Vibrational levels v = 0 to 6 of ⁸⁶Sr⁷⁸Se

The ¹Σ⁺ state of ⁸⁶Sr⁷⁸Se, not rotating, is modelled in cm⁻¹ on the whole line by

H = −0.6973 d²/dx² + V, V = 23380y² + 400y³ − 500y⁴ + 1100y⁵ + 2800y⁶, y = 1 − e⁻ˣ < 1.

Here x = 1.3(r − 2.623) for a bond length r in Å, and the reduced mass 40.859 u gives the kinetic coefficient K = 0.6973. V was fitted to CCSD(T)/def2-TZVPP energies from 2.35 to 2.94 Å (rms error 0.3 cm⁻¹ about its unrounded minimum) and made to keep a single well outside that range; the rounded numbers define H.

Enclose the eigenvalues E₀ < … < E₆. Could a single Morse curve have these 7 levels? All claims are about this model, not about experiment.

Bounds, including derived ones and any figure marked "at least", are rounded outwards (lower ones down, upper ones up). Unless stated otherwise, widths and differences come from the printed numbers.

A lower bound on E₆ from a trial function needs one on E₇ first. The Morse curve M = 23180(y + 0.0012)² − 4 lies under V, since V − M ≈ 3.967 − 55.63y + 200y² + 400y³ − 500y⁴ + 1100y⁵ + 2800y⁶ is never negative for y ≤ 1 (Sturm's theorem). Its levels, 254.576(v + ½) − 0.6973(v + ½)² − 4, are lower bounds by the min–max principle: E₀ ≥ 123.1, E₁ ≥ 376.2, E₂ ≥ 628.0, E₃ ≥ 878.4, E₄ ≥ 1127.4, E₅ ≥ 1375.0, E₆ ≥ 1621.2 and E₇ ≥ 1866.0.

As trial functions take φ_v = exp(−(182.68 − v)x − 183.1e⁻ˣ) L_v^(365.36 − 2v)(366.2e⁻ˣ), with L a Laguerre polynomial. They are the eigenfunctions of a Morse curve close to 23377(y + 0.000437)², and their mean energies ε and variances σ² are rational. Kato's inequalities, ε − σ²/(β − ε) ≤ E_v ≤ ε + σ²/(ε − α) for E_(v−1) ≤ α < ε < β ≤ E_(v+1), pass each level's best bound so far to its neighbour. Going down, the first step is 1630.63419 − 3.8705/(1866.0 − 1630.63419) for E₆. Going up from E₀ ≤ 127.5040, the first step is 381.46902 + 1.881/253.96502 for E₁.

v | ε | σ² | lower | upper
0 | 127.50392 | 0.8123 | 127.5007 | 127.5040
1 | 381.46902 | 1.881 | 381.4615 | 381.4765
2 | 634.04457 | 2.063 | 634.0363 | 634.0528
3 | 885.23983 | 1.810 | 885.2325 | 885.2471
4 | 1135.06391 | 1.632 | 1135.0573 | 1135.0705
5 | 1383.52576 | 2.104 | 1383.5172 | 1383.5343
6 | 1630.63419 | 3.8705 | 1630.6177 | 1630.6499

Lehmann's method uses all functions at once: if (H − λ)(H − 1866.0) is negative on a j-dimensional space, at least j levels lie between λ and 1866.0, and as at most 7 lie below that, E_(7−j) > λ. Take exp(−(176.68 + k)x − 183.1e⁻ˣ) for k = 0, …, N − 1, which span φ₀ to φ₆ at N = 7. With Ritz values from above, the widths for some of the levels, in parts per million of the fundamental (254.0 cm⁻¹), are as follows. The first row is the table above, and the others are taken before rounding. Only the first row's time includes optimizing the exponents.

functions | E₀ | E₁ | E₃ | E₄ | E₅ | E₆ | time
one each | 13 | 59 | 57 | 52 | 67 | 130 | 700 ms
N = 7 | <0.001 | <0.001 | 0.48 | 5.6 | 14 | 56 | 7 ms
N = 11 | <0.001 | <0.001 | <0.001 | <0.001 | 0.0049 | 0.25 | 10 ms
N = 15 | <0.001 | <0.001 | <0.001 | <0.001 | <0.001 | <0.001 | 10 ms

For v = 2, 3 and 4, ε is provably below E_v (by up to 0.00082), so the mean alone would have been a false upper bound. The best of these enclosures for ⁸⁶Sr⁷⁸Se, rounded outwards, are:

v | E_v | E_v − 2E_(v−1) + E_(v−2)
0 | [127.50079, 127.50080] | –
1 | [381.46806, 381.46807] | –
2 | [634.04497, 634.04498] | [−1.39038, −1.39034]
3 | [885.24065, 885.24066] | [−1.38125, −1.38121]
4 | [1135.06405, 1135.06406] | [−1.37230, −1.37226]
5 | [1383.52398, 1383.52399] | [−1.36349, −1.36345]
6 | [1630.62907, 1630.62908] | [−1.35486, −1.35482]

A Morse spectrum has equal second differences, so these levels are not one. Extrapolating it from the lowest three gives 15E₂ − 24E₁ + 10E₀ for v = 6. That lies in [1630.44877, 1630.44926], and is too low by at least 0.17 cm⁻¹.

Gaps and ratios use the printed bounds unless stated. Intermediate decimals and uncertified values are each rounded from full precision.